# Completing a square for each off-diagonal term: one B–C σ bond and one empty orbital of methylborane with its C–B bond stretched to 3.30 Å

Methylborane (CH₅B, SMILES CB), with its C–B bond stretched from 1.56 to 3.30 Å. We keep 2 electrons in 3 atom-centred combinations of RHF/cc-pVDZ orbitals, and freeze the other 14. They are 1 = sp(C→B), 2 = sp(B→C), 3 = p(B).

H = Σ h_pq E_pq + ½ Σ (pq|rs) (E_pq E_rs − δ_qr E_ps), where E_pq = a†_p↑ a_q↑ + a†_p↓ a_q↓. It is defined by these rounded integrals, in units of 10 millihartree, with h_pq = h_qp and (pq|rs) = (qp|rs) = (rs|pq). Any others are zero.
h11 = −63, h22 = −55, h33 = −44, h12 = −6
(11|11) = 57, (11|22) = 23, (11|33) = 18, (22|22) = 48, (22|33) = 42, (33|33) = 48
(12|12) = 1, (23|23) = 3
(11|12) = −1, (22|12) = −1, (33|12) = −1

Proved bounds are rounded outwards, the gaps between them come from the printed numbers, and a number after “at most” is rounded up. Means, estimates and other approximate numbers below are rounded one at a time, so a list of them can miss its exact total in the last digit, and one that shows as zero may just be small. The bounds and gains that are used to compare choices come from unrounded coefficients, so a proof with rounded ones can differ from them. Choices that are combined are tuned again together, so their gains do not simply add.

The aim is to bound the lowest energy E with one up and one down electron from below, by using the Cauchy–Schwarz inequality to trade every term that moves electrons for terms that only count them.

## A trial state

H is small enough to diagonalize numerically, so we use the ground state and its energy to choose a short trial state, allowing up to nine configurations and 30 determinants in all. For an upper bound, mix these configurations, where |↑↓0⟩ means a†_1↑ a†_2↓ acting on the vacuum, and so on:
φ1 = |↑↓0⟩ − |↓↑0⟩
φ2 = |200⟩
φ3 = |020⟩
The determinant |↑↓0⟩ has the energy −63 − 55 + 23 = −95. By the Slater–Condon rules, the lower triangle of ⟨φi|H + 95|φj⟩ is
φ1: 2
φ2: −14, 26
φ3: −14, 1, 33
Take ψ = 20 φ1 + 9 φ2 + 7 φ3. Then ⟨ψ|H + 95|ψ⟩ = −4311 and ⟨ψ|ψ⟩ = 930, so E ≤ −95 − 4311/930 ≤ −99.63.

## The terms to pay for

Write a1 = a_1↑ and b1 = a_1↓, x1 = a1†a1 and y1 = b1†b1 for their occupations, x1′ = 1 − x1, and so on. Let D be the part of H that is diagonal in these occupations. The ground state can be taken even or odd under reversing all spins. Then a term and its mirror image have the same mean, so we add their coefficients, and we average over each determinant and its mirror image. Measured from −95, D has the values
|↑↓0⟩ 0, |↑0↓⟩ 6, |200⟩ 26, |020⟩ 33, |0↑↓⟩ 38, |002⟩ 55

The amplitude of a single hop can depend on the other occupations. Wherever the hop can act, we can rewrite it by using x + x′ = 1 and the fixed numbers of electrons: the x add up to 1 and the y add up to 1. We choose the form whose pieces will be cheapest, which usually means factors that are rarely 1 in ψ:
a2†a1: −12 − 2 y1 − 2 y2 − 2 x3 − 2 y3 becomes −14 y1 − 14 y2 − 14 y3

The rest of H is then Σ t (X + X†), with these terms.

| term | X | t | 2t ⟨X⟩ in ψ |
| --- | --- | --- | --- |
| 1 | a1†b2†b1a2 | 1 | 0.86 |
| 2 | a2†b2†b1a1 | 1 | 0.14 |
| 3 | a2†b3†b2a3 | 3 | 0.00 |
| 4 | a3†b3†b2a2 | 3 | 0.00 |
| 5 | y1a2†a1 | −14 | −5.42 |
| 6 | y2a2†a1 | −14 | −4.22 |
| 7 | y3a2†a1 | −14 | 0.00 |

## Choosing how to factor each term

If X = ±A†B, and α and β are positive with αβ ≥ t², then
α A†A + β B†B + t (X + X†) = (αA ± tB)†(αA ± tB)/α + (β − t²/α) B†B ≥ 0.
So the term can be traded for −α A†A − β B†B, which is diagonal. In a state where these two have the means p and q, the best ratio is α/β = q/p, and the trade costs 2|t| √(pq). We want the factoring with the smallest pq, among those with at most two fermion operators in each factor. To estimate p and q, use ψ, adding 0.001 to the probability of every determinant, without normalizing again, so that none is free.

Term 1, a1†b2†b1a2:
(b2a1)†(b1a2): ⟨x1y2⟩ ≈ 0.431 and ⟨x2y1⟩ ≈ 0.431, which costs about 0.86
−(b1†a1)†(b2†a2): ⟨x1y1′⟩ ≈ 0.432 and ⟨x2y2′⟩ ≈ 0.432, which costs about 0.86
(a2†a1)†(b2†b1): ⟨x1x2′⟩ ≈ 0.520 and ⟨y1y2′⟩ ≈ 0.520, which costs about 1.04
(b1†b2)†(a1†a2): ⟨y1′y2⟩ ≈ 0.486 and ⟨x1′x2⟩ ≈ 0.486, which costs about 0.97
−(a2†b2)†(a1†b1): ⟨x2′y2⟩ ≈ 0.432 and ⟨x1′y1⟩ ≈ 0.432, which costs about 0.86
(a2†b1†)†(a1†b2†): ⟨x2′y1′⟩ ≈ 0.434 and ⟨x1′y2′⟩ ≈ 0.434, which costs about 0.87
Take (b2a1)†(b1a2).

Term 4, a3†b3†b2a2:
(b3a3)†(b2a2): ⟨x3y3⟩ ≈ 0.001 and ⟨x2y2⟩ ≈ 0.054, which costs about 0.04
−(b2†a3)†(b3†a2): ⟨x3y2′⟩ ≈ 0.002 and ⟨x2y3′⟩ ≈ 0.485, which costs about 0.19
(a2†a3)†(b3†b2): ⟨x2′x3⟩ ≈ 0.003 and ⟨y2y3′⟩ ≈ 0.486, which costs about 0.23
(b2†b3)†(a3†a2): ⟨y2′y3⟩ ≈ 0.003 and ⟨x2x3′⟩ ≈ 0.486, which costs about 0.23
−(a2†b3)†(a3†b2): ⟨x2′y3⟩ ≈ 0.002 and ⟨x3′y2⟩ ≈ 0.485, which costs about 0.19
(a2†b2†)†(a3†b3†): ⟨x2′y2′⟩ ≈ 0.091 and ⟨x3′y3′⟩ ≈ 1.004, which costs about 1.81
Take (b3a3)†(b2a2).

Term 5, y1a2†a1:
(b1a2)†(b1a1): ⟨x2y1⟩ ≈ 0.4311 and ⟨x1y1⟩ ≈ 0.0881, which costs about 5.46
−(a1†b1)†(a2†b1): ⟨x1′y1⟩ ≈ 0.432 and ⟨x2′y1⟩ ≈ 0.089, which costs about 5.49
(y1)†(a2†a1): ⟨y1⟩ ≈ 0.5202 and ⟨x1x2′⟩ ≈ 0.5202, which costs about 14.57
(a1†a2)†(y1): ⟨x1′x2⟩ ≈ 0.486 and ⟨y1⟩ ≈ 0.520, which costs about 14.08
Take (b1a2)†(b1a1).

Term 6, y2a2†a1:
(b2a2)†(b2a1): ⟨x2y2⟩ ≈ 0.0537 and ⟨x1y2⟩ ≈ 0.4311, which costs about 4.26
−(a1†b2)†(a2†b2): ⟨x1′y2⟩ ≈ 0.0547 and ⟨x2′y2⟩ ≈ 0.4321, which costs about 4.30
(y2)†(a2†a1): ⟨y2⟩ ≈ 0.486 and ⟨x1x2′⟩ ≈ 0.520, which costs about 14.08
(a1†a2)†(y2): ⟨x1′x2⟩ ≈ 0.4858 and ⟨y2⟩ ≈ 0.4858, which costs about 13.60
Take (b2a2)†(b2a1).

Term 7, y3a2†a1:
(b3a2)†(b3a1): ⟨x2y3⟩ ≈ 0.001 and ⟨x1y3⟩ ≈ 0.001, which costs about 0.03
−(a1†b3)†(a2†b3): ⟨x1′y3⟩ ≈ 0.002 and ⟨x2′y3⟩ ≈ 0.002, which costs about 0.06
(y3)†(a2†a1): ⟨y3⟩ ≈ 0.003 and ⟨x1x2′⟩ ≈ 0.520, which costs about 1.11
(a1†a2)†(y3): ⟨x1′x2⟩ ≈ 0.486 and ⟨y3⟩ ≈ 0.003, which costs about 1.07
Take (b3a2)†(b3a1).

## Balancing the squares

Factor the other terms by the same rule. The bound will be the lowest value of what is left of D, so no determinant may be lowered too far. Each proof is tuned with a small margin for rounding and a slight preference for small α and β, which can lower its bound a little. With the ratios that suit ψ, |020⟩ would be left at about −8.4. Shifting the ratios numerically, to make the lowest value as high as possible, gives these.

| term | t | X | α A†A | β B†B | slack in ψ |
| --- | --- | --- | --- | --- | --- |
| 1 | 1 | (b2a1)†(b1a2) | x1y2 | x2y1 | 1.72 |
| 2 | 1 | (b2a2)†(b1a1) | 1.2 x2y2 | 0.84 x1y1 | 0.27 |
| 3 | 3 | (b3a2)†(b2a3) | 3 x2y3 | 3 x3y2 | 0.00 |
| 4 | 3 | (b3a3)†(b2a2) | 61 x3y3 | 0.15 x2y2 | 0.01 |
| 5 | −14 | (b1a2)†(b1a1) | 6.19 x2y1 | 31.7 x1y1 | 0.00 |
| 6 | −14 | (b2a2)†(b2a1) | 38.2 x2y2 | 5.14 x1y2 | 0.01 |
| 7 | −14 | (b3a2)†(b3a1) | 14 x2y3 | 14 x1y3 | 0.00 |

What is left of D is
|↑↓0⟩ −6.665, |↑0↓⟩ −1, |200⟩ −6.54, |020⟩ −6.55, |0↑↓⟩ 28, |002⟩ −6
Its lowest value gives E ≥ −95 − 6.665 = −101.665. That is at most 2.04 below the upper bound. The slacks in the table account for 2.01, and determinants that are left above the lowest for 0.02. Rounding accounts for the remaining 0.01.

We also scan for better squares, and try five candidates, but none adds enough to keep. The best would raise the bound by about 0.26 (computed, not proved).

## Result

So, rounding outwards, −101.67 ≤ E ≤ −99.63 is proved for this Hamiltonian. The window is 2.04 wide (about 20 millihartree), against the 4.63 by which the upper bound lies below the lowest determinant. Diagonalizing in floating point gives E ≈ −99.65, which isn't part of the proof.

# The same method for one C–O σ bond and one lone pair of methoxyamine with its C–O bond stretched to 3.70 Å

Methoxyamine (CH₅NO, SMILES CON), with its C–O bond stretched from 1.41 to 3.70 Å. We keep 4 electrons in 3 localized RHF/def2-SVP orbitals, and freeze the other 22. Filled in the mean field: 1 = σ(C–O), 2 = s(O). Empty: 3 = σ*(C–O).

H = Σ h_pq E_pq + ½ Σ (pq|rs) (E_pq E_rs − δ_qr E_ps), where E_pq = a†_p↑ a_q↑ + a†_p↓ a_q↓. It is defined by these rounded integrals, in units of 10 millihartree, with h_pq = h_qp and (pq|rs) = (qp|rs) = (rs|pq). Any others are zero.
h11 = −180, h22 = −281, h33 = −120, h13 = 58, h23 = 1
(11|11) = 47, (11|22) = 55, (11|33) = 36, (22|22) = 83, (22|33) = 34, (33|33) = 42
(12|12) = 9, (13|13) = 19, (23|23) = 4
(11|13) = −13, (22|13) = −25, (33|12) = 1, (33|13) = 3, (33|23) = −1
(12|23) = −6

The aim is to bound the lowest energy E with two up and two down electrons from below, by using the Cauchy–Schwarz inequality to trade every term that moves electrons for terms that only count them.

## A trial state

H is small enough to diagonalize numerically, so we use the ground state and its energy to choose a short trial state, allowing up to nine configurations and 30 determinants in all. For an upper bound, mix these configurations, where |↑2↓⟩ means a†_1↑ a†_2↑ a†_2↓ a†_3↓ acting on the vacuum, and so on:
φ1 = |220⟩
φ2 = |022⟩
φ3 = |↑2↓⟩ − |↓2↑⟩
The determinant |220⟩ has the energy −2·180 − 2·281 + 47 + 83 + 4·55 − 2·9 = −590. By the Slater–Condon rules, the lower triangle of ⟨φi|H + 590|φj⟩ is
φ1: 0
φ2: 19, 41
φ3: 2, 34, 62
Take ψ = 50 φ1 − 25 φ2 + 9 φ3. Then ⟨ψ|H + 590|ψ⟩ = −30353 and ⟨ψ|ψ⟩ = 3287, so E ≤ −590 − 30353/3287 ≤ −599.23.

## The terms to pay for

The ground state can be taken even or odd under reversing all spins. Then a term and its mirror image have the same mean, so we add their coefficients, and we average over each determinant and its mirror image. Measured from −590, D has the values
|220⟩ 0, |↑2↓⟩ 12, |022⟩ 41, |2↑↓⟩ 64, |↑↓2⟩ 103, |202⟩ 185

The amplitude of a single hop can depend on the other occupations. Wherever the hop can act, we can rewrite it by using x + x′ = 1 and the fixed numbers of electrons: the x′ add up to 1 and the y′ add up to 1. We choose the form whose pieces will be cheapest, which usually means factors that are rarely 1 in ψ:
a2†a1: 2 x3 + 2 y3 becomes 4 y1′ + 4 y2′ + 2 y3′
a3†a1: 116 − 26 y1 − 38 x2 − 50 y2 + 6 y3 becomes 34 y1′ + 58 y2′ + 2 y3′
a3†a2: 2 − 2 y3 becomes 2 y3′

The rest of H is then Σ t (X + X†), with these terms.

| term | X | t | 2t ⟨X⟩ in ψ |
| --- | --- | --- | --- |
| 1 | a1†b2†b1a2 | 9 | 0.00 |
| 2 | a1†b3†b2a2 | −12 | 0.00 |
| 3 | a1†b3†b1a3 | 19 | 0.94 |
| 4 | a2†b2†b1a1 | 9 | 0.00 |
| 5 | a2†b3†b2a1 | −12 | 0.00 |
| 6 | a2†b3†b2a3 | 4 | 0.00 |
| 7 | a3†b3†b1a1 | 19 | −14.45 |
| 8 | a3†b3†b2a2 | 4 | 0.00 |
| 9 | y1′a2†a1 | 4 | 0.00 |
| 10 | y2′a2†a1 | 4 | 0.00 |
| 11 | y3′a2†a1 | 2 | 0.00 |
| 12 | y1′a3†a1 | 34 | −4.65 |
| 13 | y2′a3†a1 | 58 | 0.00 |
| 14 | y3′a3†a1 | 2 | 0.55 |
| 15 | y3′a3†a2 | 2 | 0.00 |

## Choosing how to factor each term

Term 3, a1†b3†b1a3:
(b3a1)†(b1a3): ⟨x1y3⟩ ≈ 0.0286 and ⟨x3y1⟩ ≈ 0.0286, which costs about 1.09
−(b1†a1)†(b3†a3): ⟨x1y1′⟩ ≈ 0.0266 and ⟨x3y3′⟩ ≈ 0.0266, which costs about 1.01
(a3†a1)†(b3†b1): ⟨x1x3′⟩ ≈ 0.7882 and ⟨y1y3′⟩ ≈ 0.7882, which costs about 29.95
(b1†b3)†(a1†a3): ⟨y1′y3⟩ ≈ 0.218 and ⟨x1′x3⟩ ≈ 0.218, which costs about 8.28
−(a3†b3)†(a1†b1): ⟨x3′y3⟩ ≈ 0.0266 and ⟨x1′y1⟩ ≈ 0.0266, which costs about 1.01
(a3†b1†)†(a1†b3†): ⟨x3′y1′⟩ ≈ 0.0256 and ⟨x1′y3′⟩ ≈ 0.0256, which costs about 0.97
Take (a3†b1†)†(a1†b3†).

Term 7, a3†b3†b1a1:
(b3a3)†(b1a1): ⟨x3y3⟩ ≈ 0.194 and ⟨x1y1⟩ ≈ 0.765, which costs about 14.64
−(b1†a3)†(b3†a1): ⟨x3y1′⟩ ≈ 0.19214 and ⟨x1y3′⟩ ≈ 0.76257, which costs about 14.55
(a1†a3)†(b3†b1): ⟨x1′x3⟩ ≈ 0.2178 and ⟨y1y3′⟩ ≈ 0.7882, which costs about 15.74
(b1†b3)†(a3†a1): ⟨y1′y3⟩ ≈ 0.2178 and ⟨x1x3′⟩ ≈ 0.7882, which costs about 15.74
−(a1†b3)†(a3†b1): ⟨x1′y3⟩ ≈ 0.19214 and ⟨x3′y1⟩ ≈ 0.76257, which costs about 14.55
(a1†b1†)†(a3†b3†): ⟨x1′y1′⟩ ≈ 0.191 and ⟨x3′y3′⟩ ≈ 0.762, which costs about 14.50
Take (a1†b1†)†(a3†b3†).

Term 12, y1′a3†a1:
(b1†a3)†(b1†a1): ⟨x3y1′⟩ ≈ 0.19214 and ⟨x1y1′⟩ ≈ 0.02664, which costs about 4.87
−(a1†b1†)†(a3†b1†): ⟨x1′y1′⟩ ≈ 0.1911 and ⟨x3′y1′⟩ ≈ 0.0256, which costs about 4.76
(y1′)†(a3†a1): ⟨y1′⟩ ≈ 0.2178 and ⟨x1x3′⟩ ≈ 0.7882, which costs about 28.17
(a1†a3)†(y1′): ⟨x1′x3⟩ ≈ 0.2178 and ⟨y1′⟩ ≈ 0.2178, which costs about 14.81
Take −(a1†b1†)†(a3†b1†).

Term 13, y2′a3†a1:
(b2†a3)†(b2†a1): ⟨x3y2′⟩ ≈ 0.002 and ⟨x1y2′⟩ ≈ 0.002, which costs about 0.23
−(a1†b2†)†(a3†b2†): ⟨x1′y2′⟩ ≈ 0.001 and ⟨x3′y2′⟩ ≈ 0.001, which costs about 0.12
(y2′)†(a3†a1): ⟨y2′⟩ ≈ 0.003 and ⟨x1x3′⟩ ≈ 0.788, which costs about 5.64
(a1†a3)†(y2′): ⟨x1′x3⟩ ≈ 0.218 and ⟨y2′⟩ ≈ 0.003, which costs about 2.97
Take −(a1†b2†)†(a3†b2†).

## Balancing the squares

Factor the other terms by the same rule. With the ratios that suit ψ, |202⟩ would be left at about −114.6. Shifting the ratios numerically, to make the lowest value as high as possible, gives these.

| term | t | X | α A†A | β B†B | slack in ψ |
| --- | --- | --- | --- | --- | --- |
| 1 | 9 | (a2†b1†)†(a1†b2†) | 9 x2′y1′ | 9 x1′y2′ | 0.00 |
| 2 | −12 | (a2†b2†)†(a1†b3†) | 110 x2′y2′ | 1.31 x1′y3′ | 0.03 |
| 3 | 19 | (a3†b1†)†(a1†b3†) | 19 x3′y1′ | 19 x1′y3′ | 1.87 |
| 4 | 9 | (a1†b1†)†(a2†b2†) | 1.23 x1′y1′ | 65.9 x2′y2′ | 0.23 |
| 5 | −12 | (a1†b2†)†(a2†b3†) | 15.4 x1′y2′ | 9.36 x2′y3′ | 0.00 |
| 6 | 4 | (a3†b2†)†(a2†b3†) | 4 x3′y2′ | 4 x2′y3′ | 0.00 |
| 7 | 19 | (a1†b1†)†(a3†b3†) | 19 x1′y1′ | 19 x3′y3′ | 3.61 |
| 8 | 4 | (a2†b2†)†(a3†b3†) | 29 x2′y2′ | 0.56 x3′y3′ | 0.43 |
| 9 | 4 | −(a1†b1†)†(a2†b1†) | 0.13 x1′y1′ | 124 x2′y1′ | 0.02 |
| 10 | 4 | −(a1†b2†)†(a2†b2†) | 16.9 x1′y2′ | 0.95 x2′y2′ | 0.00 |
| 11 | 2 | −(a1†b3†)†(a2†b3†) | 0.07 x1′y3′ | 60 x2′y3′ | 0.00 |
| 12 | 34 | −(a1†b1†)†(a3†b1†) | 42.5 x1′y1′ | 27.2 x3′y1′ | 4.10 |
| 13 | 58 | −(a1†b2†)†(a3†b2†) | 74.5 x1′y2′ | 45.16 x3′y2′ | 0.00 |
| 14 | 2 | −(a1†b3†)†(a3†b3†) | 1.6 x1′y3′ | 2.5 x3′y3′ | 2.49 |
| 15 | 2 | −(a2†b3†)†(a3†b3†) | 48 x2′y3′ | 0.09 x3′y3′ | 0.07 |

What is left of D is
|220⟩ −22.15, |↑2↓⟩ −22.09, |022⟩ −21.86, |2↑↓⟩ −21.26, |↑↓2⟩ −21.4, |202⟩ −20.85
Its lowest value gives E ≥ −590 − 22.15 = −612.15. That is at most 12.92 below the upper bound. The slacks in the table account for 12.85, and determinants that are left above the lowest for 0.06. Rounding accounts for the remaining 0.01.

## Looking for better squares

No ratios can do much better with these squares, because they can't rule out a mixture of determinants with about these probabilities, each including its mirror image, in which the terms lower the energy by as much as the squares allow:
|220⟩ 0.195, |↑2↓⟩ 0.607, |022⟩ 0.193, |2↑↓⟩ 0.00065, |↑↓2⟩ 0.00040, |202⟩ 0.0036
These are rounded, and any under 0.000001 are left out, so they may not add up to exactly 1.

A new square can help only if it rules that mixture out.
- Another factoring can help only if its pq is smaller for the mixture.
- Putting 1 = a†a + aa† between A† and B, for any spin orbital, gives factors with one more fermion operator, which lower fewer determinants.
- A square of two products lets its term lower the energy, whatever its sign in ψ. If the term doesn't really lower the energy, add a third product that cancels the other two on ψ. Its cross terms change other terms' coefficients.

For each term, we scan all the other factorings, and all the ways to insert 1 just once in its present factoring, to find which cost least for the mixture. We also scan the terms' factors for a third product that cancels well. The candidates are the most promising few of each kind, judged by their costs and by the terms' signs in ψ.

With the best unrounded ratios, the squares so far give about −612.05. Here are the candidates that the scan picks, with costs from the unrounded probabilities, and each with the rise from that when all the ratios are balanced again (computed, not proved).
1. Square a3†b1† + a1†b3† − 0.72 a1†b1† for term 3. That term's full cost for the mixture is 11.54, and it contributes 0.94 in ψ. Rise: 9.79.
2. Square a1†b1† + a3†b3† + 2.8 a1†b3† for term 7. That term's full cost for the mixture is 7.37, and it contributes −14.45 in ψ. Rise: 0.00.
3. Factor some of term 10 as (b2†a2)†(b2†a1). Its cost for the mixture goes from 0.01 to 0.01. Rise: 0.00.
4. Square a1†b1† − a3†b1† − 1.8 a1†b3† for term 12. That term's full cost for the mixture is 16.47, and it contributes −4.65 in ψ. Rise: 8.79.
5. Factor some of term 14 as (b3†a3)†(b3†a1). Its cost for the mixture goes from 0.97 to 0.97. Rise: 0.00.
We add them in turn, largest rise first, and keep up to four that each gain more than 0.03 plus 6% of the gap to the upper bound, both alone and on top of those already kept. If together they close less than 15% of that gap, we keep none.
Take candidate 1, for a bound of about −602.26.

What can't be ruled out now is a mixture of determinants with about these probabilities, each including its mirror image, in which the terms lower the energy by as much as the squares allow:
|220⟩ 0.465, |↑2↓⟩ 0.386, |022⟩ 0.144, |2↑↓⟩ 0.0011, |↑↓2⟩ 0.00050, |202⟩ 0.0034
These are rounded, and any under 0.000001 are left out, so they may not add up to exactly 1.

With the best unrounded ratios, the squares so far give about −602.26. Here are the candidates that the scan picks, with costs from the unrounded probabilities, and each with the rise from that when all the ratios are balanced again (computed, not proved).
1. Square a1†b1† + a3†b3† + 2.8 a1†b3† for term 7. That term's full cost for the mixture is 9.83, and it contributes −14.45 in ψ. Rise: 0.00.
2. Factor some of term 10 as (b2†a2)†(b2†a1). Its cost for the mixture goes from 0.01 to 0.01. Rise: 0.00.
3. Square a1†b1† − a3†b1† − 1.8 a1†b3† for term 12. That term's full cost for the mixture is 11.33, and it contributes −4.65 in ψ. Rise: 0.00.
4. Factor some of term 14 as (b3†a3)†(b3†a1). Its cost for the mixture goes from 1.20 to 1.20. Rise: 0.00.
5. Square a1†b3† − a3†b3† − 2.4 a1†b1† for term 14. That term's full cost for the mixture is 1.20, and it contributes 0.55 in ψ. Rise: 2.27.
Take candidate 5, for a bound of about −599.99.

We allow only two rounds, so we stop here.

## The improved proof

With |A|² = A†A, subtract
19|a3†b1† + a1†b3† − 0.72 a1†b1†|², which takes 19 x3′y1′ + 19 x1′y3′ + 9.8496 x1′y1′ from D
2|a1†b3† − a3†b3† − 2.4 a1†b1†|², which takes 2 x1′y3′ + 2 x3′y3′ + 11.52 x1′y1′ from D
That leaves t = 0 for term 3, t = 14.2 for term 7, t = 1.84 for term 12 and t = 0 for term 14.

| term | t | X | α A†A | β B†B | slack in ψ |
| --- | --- | --- | --- | --- | --- |
| 1 | 9 | (a2†b1†)†(a1†b2†) | 9 x2′y1′ | 9 x1′y2′ | 0.00 |
| 2 | −12 | (a2†b2†)†(a1†b3†) | 77.9 x2′y2′ | 1.85 x1′y3′ | 0.05 |
| 4 | 9 | (a1†b1†)†(a2†b2†) | 1.29 x1′y1′ | 63.1 x2′y2′ | 0.25 |
| 5 | −12 | (a1†b2†)†(a2†b3†) | 17.2 x1′y2′ | 8.38 x2′y3′ | 0.00 |
| 6 | 4 | (a3†b2†)†(a2†b3†) | 4 x3′y2′ | 4 x2′y3′ | 0.00 |
| 7 | 14.2 | (a1†b1†)†(a3†b3†) | 26.3 x1′y1′ | 7.67 x3′y3′ | 0.03 |
| 8 | 4 | (a2†b2†)†(a3†b3†) | 52 x2′y2′ | 0.31 x3′y3′ | 0.24 |
| 9 | 4 | −(a1†b1†)†(a2†b1†) | 0.18 x1′y1′ | 93 x2′y1′ | 0.03 |
| 10 | 4 | −(a1†b2†)†(a2†b2†) | 13.3 x1′y2′ | 1.21 x2′y2′ | 0.00 |
| 11 | 2 | −(a1†b3†)†(a2†b3†) | 0.14 x1′y3′ | 30 x2′y3′ | 0.00 |
| 12 | 1.84 | −(a1†b1†)†(a3†b1†) | 1.71 x1′y1′ | 1.98 x3′y1′ | 0.12 |
| 13 | 58 | −(a1†b2†)†(a3†b2†) | 83.1 x1′y2′ | 40.49 x3′y2′ | 0.00 |
| 15 | 2 | −(a2†b3†)†(a3†b3†) | 60 x2′y3′ | 0.07 x3′y3′ | 0.05 |

What is left of D is
|220⟩ −10.05, |↑2↓⟩ −9.985, |022⟩ −9.8496, |2↑↓⟩ −9.435, |↑↓2⟩ −9.3, |202⟩ −9.21
Its lowest value gives E ≥ −590 − 10.05 = −600.05. That is at most 0.82 below the upper bound. The slacks in the table account for 0.77, the squares of three products for 0.00, and determinants that are left above the lowest for 0.04. Rounding accounts for the remaining 0.01.

## Result

So −600.05 ≤ E ≤ −599.23 is proved for this Hamiltonian. The window is 0.82 wide (about 8.2 millihartree), against the 9.23 by which the upper bound lies below the lowest determinant. Diagonalizing in floating point gives E ≈ −599.27, which isn't part of the proof.